Laser alignment of dibromodichlorosilane at 30 GW/cm²

Treat dibromodichlorosilane (SMILES Cl[Si](Cl)(Br)Br) as a rigid rotor with polarizabilities 14.98, 14.02 and 13.26 Å³ along its principal axes of inertia a, b and c (B3LYP/def2-SVPD), in a linearly polarized, nonresonant laser. With no angular momentum about the polarization, a state is a function of the polarization's direction n = (x, y, z) in that frame. In GHz, with L = −i n×∇ on the unit sphere, rounded rotational constants, a coupling of 0.3163 per Å³·GW/cm² and an isotropic shift dropped,

H = 1.02 L_x² + 0.706 L_y² + 0.615 L_z² − 16.3x² − 7.2y².

Ignoring nuclear spin, bound the ground level E, the distance δ to the lowest level that is odd under n → −n, and the alignment ⟨x²⟩. All claims are about this model, not about experiment.

Bounds, including derived ones, are rounded outwards (lower ones down, upper ones up). Percentages come from the printed numbers.

Write X = x², Y = y² and Z = z², so that X + Y + Z = 1. Since ‖(iL_x − w·yz)ψ‖² ≥ 0, L_x² ≥ w(Z − Y) − w²YZ for any real w, and cyclically for the other axes. The choices w = (−0.93, 4.17, −3.28) give

1.02 L_x² ≥ −0.9486(Z − Y) − 0.882198YZ,
0.706 L_y² ≥ 2.94402(X − Z) − 12.2765634ZX,
0.615 L_z² ≥ −2.0172(Y − X) − 6.616416XY,

so H ≥ U ≈ −11.3388X − 8.2686Y − 3.8926Z − 0.8822YZ − 12.2766ZX − 6.6164XY. A quadratic on a triangle is lowest at a corner, or at a stationary point of an edge or of the inside. The corners give −11.3388, −8.2686 and −3.8926, and the stationary points −11.8139 at (0.803, 0, 0.197), −11.8140 at (0.732, 0.268, 0) and −11.8141 at (0.766, 0.138, 0.095). Hence E ≥ −11.815, where the potential alone gives −16.3.

The table shows what each square is worth, with the other w's optimized again. If the w's add to zero, U is the local energy of the exponential of a quadratic form, as in Barta's method. Slack is the distance to the best upper bound below, −11.28410378, relative to the zero-point energy 5.02.

choice | bound | slack
all three free | −11.815 | 11%
sum zero: (−0.9, 4.2, −3.3) | −11.818 | 11%
without 1.02 L_x² | −11.856 | 11%
without 0.706 L_y² | −13.71 | 48%
without 0.615 L_z² | −12.96 | 33%

Here the third free parameter gains almost nothing over Barta's form.

From above, |x|³ has ⟨x²⟩ = 7/9 and energy 1.321·9/5 − 16.3·7/9 − 7.2/9, so E ≤ −11.099, too high by 3.7% of the zero-point energy. To converge, keep the spherical harmonics of one parity up to degree J (Ritz's upper bound), and among the rest replace the potential by −16.3. That lowers H and leaves only degree J + 2 coupled, while higher degrees lie above 0.615(J + 4)(J + 5) − 16.3.

J (even, odd) | E | odd level | δ | time
0, 1 | [−14.7, −7.8] | [−12.7, −9.8] | [−4.9, 4.9] | 9 ms
2, 3 | [−11.54, −10.95] | [−11.259, −11.160] | [−0.31, 0.38] | 10 ms
4, 5 | [−11.287, −11.275] | [−11.2273, −11.2260] | [0.047, 0.061] | 10 ms
6, 7 | [−11.284117, −11.284029] | [−11.2270272, −11.2270213] | [0.057001, 0.057096] | 20 ms
8, 9 | [−11.28410407, −11.28410378] | [−11.227026452, −11.227026438] | [0.0570773, 0.0570777] | 30 ms

This passes the three squares at J = 2. Without the laser δ would be 1.321, so it is now 0.043 of that. E is concave in the coefficient 16.3 of −x², with slope −⟨x²⟩. It is at least −11.13324 at 16.1 and −11.4355 at 16.5, and at most −11.2841 midway. So (−11.13324 + 11.2841)/0.2 ≤ ⟨x²⟩ ≤ (−11.2841 + 11.4355)/0.2, and the a axis of dibromodichlorosilane has 0.7543 ≤ ⟨x²⟩ ≤ 0.7570. The last Ritz state has means (0.756, 0.136, 0.108) for (X, Y, Z), uncertified.

Gaps and ratios use the printed bounds unless stated. Intermediate decimals and uncertified values are each rounded from full precision.